A random-field ferromagnet on the Shastry–Sutherland lattice, repeating every 24 sites

The infinite Shastry–Sutherland lattice has sites (1,−2), (−2,−1), (2,1), (−1,2), repeated with periods (6,0) and (0,6), with metric R² = x² + y². Spins σ = ±1 have H = −Σ J σσ′ − Σ η σ, with bonds on the pairs at R² = 8 and those at 10. The couplings have periods (18,0) and (0,12). A cell's sites are a (1,−2), b (7,−2), c (13,−2), d (−2,−1), e (4,−1), f (10,−1), g (2,1), h (8,1), i (14,1), j (−1,2), k (5,2), l (11,2), m (1,4), n (7,4), o (13,4), p (−2,5), q (4,5), r (10,5), s (2,7), t (8,7), u (14,7), v (−1,8), w (5,8), x (11,8). Two letters name a bond, which may cross into the next cell. Unless listed, J = 1 and η = 0.

Sample 1: η = −1 on a, d; η = 1 on k, s; η = −2 on b; η = 2 on n, q, r; η = −3 on j, m, v; η = 3 on f; η = 4 on c, e, l, o; η = −5 on i; η = 5 on h, p, x.
Sample 2: η = −1 on i, w; η = 1 on d, f; η = −2 on o, q; η = 2 on k, x; η = −3 on e; η = 3 on j; η = −4 on l, n; η = 4 on p; η = −5 on b, c, r, s; η = 5 on a.
Sample 3: η = −1 on o, s; η = 1 on a, e, j; η = −2 on i, n; η = 2 on p; η = 3 on g, l, q, w; η = −4 on c, m, u, x; η = 4 on f; η = −5 on h; η = 5 on v.
Sample 4: η = −1 on i; η = 1 on w; η = −2 on h; η = 3 on j, q; η = −5 on d, l, n.

Bound each sample's ground-state energy per cell, E₀, over all configurations of the infinite lattice.

Per cell, E = −S + 2W, where S is the sum of the strengths |J| and |η|, and W is that sum over the broken (positive) terms. A path of bonds between opposite fields, written [a…b], must break a bond or an end's field. If such paths are weighted so that those through each term add to at most its strength, their total weight is at most W. Those tried here repeat no letter and have at most 6 terms.

Sample 1 has S = 120. Its shortest candidates have 3 terms ([ae], [as], [be], [bf], [bh], [cd], [ci], [il], [io], [jp], [mp], [mq], [ms], [pv], [sv]), and the best weights give W ≥ 12. Breaking cd, ci, il, io, jp, mp, mq, pv, a, b, s in every cell (a single letter is a field) would pay for these, but gives [cuv] no break. Allowing up to 4, 5 terms (85, 374 candidates) gives 16, 17.
The certificate puts weight 1 on [ae], [bf], [be], [ci], [io], [il], [jp], [mq], [mp], [pv], [cdi], [das], [jgk], [msq], [puv], [egmj], [ewsv]. So E₀ ≥ −120 + 2·17 = −86.
Setting σ = −1 only on a, d, g, i, j, m, s, v breaks ae, cd, ci, eg, gk, il, io, jp, mp, mq, pv, qs, sw, uv, b, s, so W = 17 and E₀ = −86. The shortest paths proved 71% of W.

Sample 2 has S = 115. Its shortest candidates have 3 terms ([ae], [as], [bf], [cd], [cf], [cx], [di], [ek], [fl], [ij], [kn], [kq], [op], [rx]), and the best weights give W ≥ 10. Breaking ae, as, cd, cx, op, rx, f, i, k in every cell would pay for these, but gives [avs] no break. Allowing up to 4, 5 terms (83, 338 candidates) gives 16, 18.
The certificate puts weight 1 on [as], [ae], [cx], [di], [fl], [kn], [kq], [op], [rx], [avs], [age], [adc], [cup], [jms], [jil], [pmq], [ekgj], [ouvp]. So E₀ ≥ −115 + 2·18 = −79.
Setting σ = +1 only on a, d, g, j, m, p, v breaks ae, as, cd, di, eg, gk, ij, mq, ms, op, pu, sv, uv, f, k, x, so W = 18 and E₀ = −79. The shortest paths proved 56% of W.

Sample 3 has S = 113. Its shortest candidates have 3 terms ([as], [cf], [fh], [fx], [gm], [hl], [ij], [il], [jm], [lo], [mp], [mq], [nq], [op], [pu], [qs], [sv], [sw], [uv]), and the best weights give W ≥ 14. Breaking cf, fh, fx, gm, hl, il, mp, mq, nq, pu, uv, j, o, s in every cell would pay for these, but gives [asm] no break. Allowing up to 4, 5 terms (100, 374 candidates) gives 23, 24.
The certificate puts weight 1 on [cf], [fh], [fx], [gm], [il], [jm], [lo], [mq], [nq], [pu], [sv], [uv], [adc], [ebh], [flh], [gkn], [gji], [hkq], [lrx], [msw], [pou], [cidv], [hntw], [wbtx]. So E₀ ≥ −113 + 2·24 = −65.
Setting σ = −1 only on b, c, f, h, i, l, n, o, r, t, u, x breaks be, bw, cd, di, hk, ij, kn, nq, op, pu, tw, uv, f, l, m, s, so W = 24 and E₀ = −65. The shortest paths proved 58% of W.

Sample 4 has S = 85. Its shortest candidates have 3 terms ([dj], [ij], [nq]), and the best weights give W ≥ 3. Breaking dj, ij, nq in every cell would pay for these, but gives [hbw] no break. Allowing up to 4, 5 terms (12, 55 candidates) gives 5, 7.
The certificate puts weight 1 on [dj], [ij], [nq], [hbw], [hkq], [dagj], [ntwq]. So E₀ ≥ −85 + 2·7 = −71.
Setting σ = −1 on the whole cell breaks j, q, w, so W = 7 and E₀ = −71. The shortest paths proved 43% of W.

All this took 0.2 s, with the cell's paths already listed.